From D towards DQG, one inequality at a time: Br₂⁺ at 4.4 Å, (9e, 6o)

The bond is stretched from 2.21 to 4.4 Å. H is the Coulomb Hamiltonian of 9 electrons in the 6 natural orbitals of a ²B₁g CASSCF/cc-pVDZ solution, with 30 inner orbitals (8 ag, 1 b₁g, 3 b₂g, 3 b₃g, 1 au, 8 b₁u, 3 b₂u, 3 b₃u) kept full. This finite model is defined by its integrals in double precision, and its lower bounds say nothing about the continuum.

Orbitals (D2h labels; main atomic weights):
1 (ag): σ; Br 4p 100%
2 (b₂u), 3 (b₃u): π; Br 4p 100%
4 (b₂g), 5 (b₃g): π*; Br 4p 100%
6 (b₁u): σ*; Br 4p 100%

The determinant Φ with occupations |122220⟩ and unpaired spins up lies at −5144.2360 hartree. E is H's lowest doublet eigenvalue, in millihartree (mEh) from there, and −E will be called the correlation energy. Starting from the D lower bound, how much does each short violated inequality of type Q or G buy?

Energy bounds are rounded outwards (lower ones down, upper ones up). The gaps and percentages that follow come from the printed numbers.

⟨H⟩ is linear in the one- and two-electron density matrices (the moments), so its minimum under conditions that every state obeys is a lower bound, here certified in interval arithmetic. The minimizing moments are called the optimum. With annihilators a, occupations n = a†a and their total N, ⟨B†B⟩ ≥ 0 for any linear combination B of monomials aa (D), a†a† (Q) or a†a (G). With S_z = S = 1/2, the sum rules are ⟨X(N↑ − 5)⟩ = ⟨X(N↓ − 4)⟩ = ⟨XS₊⟩ = 0 for X = 1 or a†a.

Full CI (8 ²B₁g functions) gives a state Ψ with the leading weights |221211⟩ 0.417, |212121⟩ 0.417, |122112⟩ 0.104, |111222⟩ 0.062 and occupations 1.834, 1.521, 1.521, 1.479, 1.479, 1.166. By symmetry Φ has no weight in it, so the correlation energy here includes a change of configuration. Another doublet lies only about 0.20 mEh higher, so an optimum may resemble a mixture of states more than Ψ. Ψ proves E ≤ −87.1 and is numerically exact, so a lower bound's gap to that is its own slack. D gives E ≥ −4974.1, a gap of 5611% of the correlation energy, and DQG gives E ≥ −150.3 (73%, in 0.06 s). Each step below finds a few monomials that expose a violation in the last optimum, imposes the condition on all their combinations (a small block of its matrix), and minimizes again. Progress is given as a share of the way from D to DQG. Moments are uncertified, and those of the D optimum include the occupations 0.000, 2.250, 2.250, 2.250, 2.250, 0.000.

Step 1. The optimum violates G on orbitals 2, 3 [π]. For B = a†₂↑a₃↑, B†B = (1−n₂↑)n₃↑ = n₃↑ − n₂↑n₃↑ has the mean 0.232 in Ψ, but −3.751 in that optimum. Then E ≥ −4973.0, up by 1.1, and 0.02% of the way.

Step 2. The optimum violates G on orbitals 2, 3 [π] and 4, 5 [π*]. Take B₁ = a†₄↑a₅↓ and B₂ = a†₃↑a₂↓.
rounded mean of | Ψ | after step 1
B₁†B₁ = (1−n₄↑)n₅↓ = n₅↓ − n₄↑n₅↓ | 0.194 | −0.999
B₂†B₂ = n₂↓(1−n₃↑) = n₂↓ − n₂↓n₃↑ | 0.222 | −0.999
B₁†B₂ = a†₅↓a₄↑a†₃↑a₂↓ = a†₃↑a†₅↓a₄↑a₂↓ | 0.208 | 3.001
The last column's −0.999 for B₁ is already impossible, and the cross term makes it worse. For B = B₁ − B₂, ⟨B†B⟩ = −0.999 − 0.999 − 2×3.001 = −8.000, against 0.000 in Ψ. Then E ≥ −4971.0, up by 2.0, and 0.1% of the way.

Step 3. The optimum violates G on orbitals 2 [π] and 5 [π*]. For B = a†₂↑a₅↑, B†B = (1−n₂↑)n₅↑ = n₅↑ − n₂↑n₅↑ has the mean 0.232 in Ψ, but −4.921 in that optimum. Then E ≥ −4970.8, up by 0.2, and 0.1% of the way.

Step 4. The optimum violates G on orbitals 2, 3 [π] and 4, 5 [π*]. Take B₁ = a†₂↑a₃↑ and B₂ = a†₅↑a₄↑.
rounded mean of | Ψ | after step 3
B₁†B₁ = (1−n₂↑)n₃↑ = n₃↑ − n₂↑n₃↑ | 0.232 | 0.000
B₂†B₂ = n₄↑(1−n₅↑) = n₄↑ − n₄↑n₅↑ | 0.212 | −0.001
B₁†B₂ = a†₃↑a₂↑a†₅↑a₄↑ = a†₃↑a†₅↑a₄↑a₂↑ | 0.000 | 3.088
The last column's −0.001 for B₂ is already impossible, and the cross term makes it worse. For B = B₁ − B₂, ⟨B†B⟩ = 0.000 − 0.001 − 2×3.088 = −6.177, against 0.444 in Ψ. Then E ≥ −4969.8, up by 1.0, and 0.1% of the way.

Step 5. The optimum violates G on orbitals 3 [π] and 4 [π*]. Take B₁ = a†₃↑a₄↓ and B₂ = a†₄↑a₃↓.
rounded mean of | Ψ | after step 4
B₁†B₁ = (1−n₃↑)n₄↓ = n₄↓ − n₃↑n₄↓ | 0.232 | −1.473
B₂†B₂ = n₃↓(1−n₄↑) = n₃↓ − n₃↓n₄↑ | 0.212 | −1.474
B₁†B₂ = a†₄↓a₃↑a†₄↑a₃↓ = −a†₄↑a†₄↓a₃↓a₃↑ | 0.000 | 4.025
The last column's −1.474 for B₂ is already impossible, and the cross term makes it worse. For B = B₁ − B₂, ⟨B†B⟩ = −1.473 − 1.474 − 2×4.025 = −10.997, against 0.444 in Ψ. Then E ≥ −4932.4, up by 37.4, and 0.9% of the way.

Step 6. The optimum violates G on orbitals 2 [π] and 4 [π*]. For B = a†₂↑a₄↓, B†B = (1−n₂↑)n₄↓ = n₄↓ − n₂↑n₄↓ has the mean 0.010 in Ψ, but −2.707 in that optimum. Then E ≥ −4932.3, up by 0.1, and 0.9% of the way.

Step 7. The optimum violates G on orbitals 1 [σ] and 2 [π]. For B = a†₂↑a₁↑, B†B = n₁↑(1−n₂↑) = n₁↑ − n₁↑n₂↑ has the mean 0.232 in Ψ, but −2.363 in that optimum. Then E ≥ −4929.5, up by 2.8, and 0.9% of the way.

Step 8. The optimum violates G on orbitals 2, 3 [π] and 4, 5 [π*]. Take B₁ = a†₂↑a₄↓ and B₂ = a†₅↑a₃↓.
rounded mean of | Ψ | after step 7
B₁†B₁ = (1−n₂↑)n₄↓ = n₄↓ − n₂↑n₄↓ | 0.010 | 0.000
B₂†B₂ = n₃↓(1−n₅↑) = n₃↓ − n₃↓n₅↑ | 0.017 | −0.009
B₁†B₂ = a†₄↓a₂↑a†₅↑a₃↓ = a†₄↓a†₅↑a₃↓a₂↑ | 0.013 | 2.893
The last column's −0.009 for B₂ is already impossible, and the cross term makes it worse. For B = B₁ − B₂, ⟨B†B⟩ = 0.000 − 0.009 − 2×2.893 = −5.795, against 0.001 in Ψ. Then E ≥ −4928.9, up by 0.6, and 0.9% of the way.

Step 9. The optimum violates G on orbitals 2 [π] and 5 [π*]. Take B₁ = a†₅↓a₂↑ and B₂ = a†₂↓a₅↑.
rounded mean of | Ψ | after step 8
B₁†B₁ = n₂↑(1−n₅↓) = n₂↑ − n₂↑n₅↓ | 0.310 | −0.662
B₂†B₂ = (1−n₂↓)n₅↑ = n₅↑ − n₂↓n₅↑ | 0.247 | −0.670
B₁†B₂ = a†₂↑a₅↓a†₂↓a₅↑ = −a†₂↑a†₂↓a₅↓a₅↑ | 0.000 | 1.960
The last column's −0.670 for B₂ is already impossible, and the cross term makes it worse. For B = B₁ − B₂, ⟨B†B⟩ = −0.662 − 0.670 − 2×1.960 = −5.252, against 0.557 in Ψ. Then E ≥ −4899.6, up by 29.3, and 1.5% of the way.

Step 10. The optimum violates G on orbitals 1 [σ], 3 [π], 4 [π*] and 6 [σ*]. Take B₁ = a†₄↓a₆↑ and B₂ = a†₃↓a₁↑.
rounded mean of | Ψ | after step 9
B₁†B₁ = (1−n₄↓)n₆↑ = n₆↑ − n₄↓n₆↑ | 0.309 | −0.524
B₂†B₂ = n₁↑(1−n₃↓) = n₁↑ − n₁↑n₃↓ | 0.205 | −0.535
B₁†B₂ = a†₆↑a₄↓a†₃↓a₁↑ = a†₃↓a†₆↑a₄↓a₁↑ | 0.008 | 2.932
The last column's −0.535 for B₂ is already impossible, and the cross term makes it worse. For B = B₁ − B₂, ⟨B†B⟩ = −0.524 − 0.535 − 2×2.932 = −6.923, against 0.498 in Ψ. Then E ≥ −4890.6, up by 9.0, and 1.7% of the way.

Some later steps, taken in the same way:
step | type | the block's lowest eigenvalue | E ≥ | of the way | gap over −E
15 | G | −2.5 | −4632.1 | 7.1% | 5218%
20 | G | −1.6 | −3878.9 | 23% | 4353%
30 | G | −1.5 | −3623.9 | 28% | 4061%
40 | G | −1.1 | −3303.4 | 35% | 3693%

At step 10, withdrawing the block of step 1, 2, 3, 4, 5, 6, 7, 8, 9 or 10 would cost under 0.1, 54.4, 5.6, 1.5, 78.6, under 0.1, 3.2, 38.9, 37.2 or 9.0 mEh. After step 40, the whole matrices still have an eigenvalue of −0.86 in Q and −3.5 in G.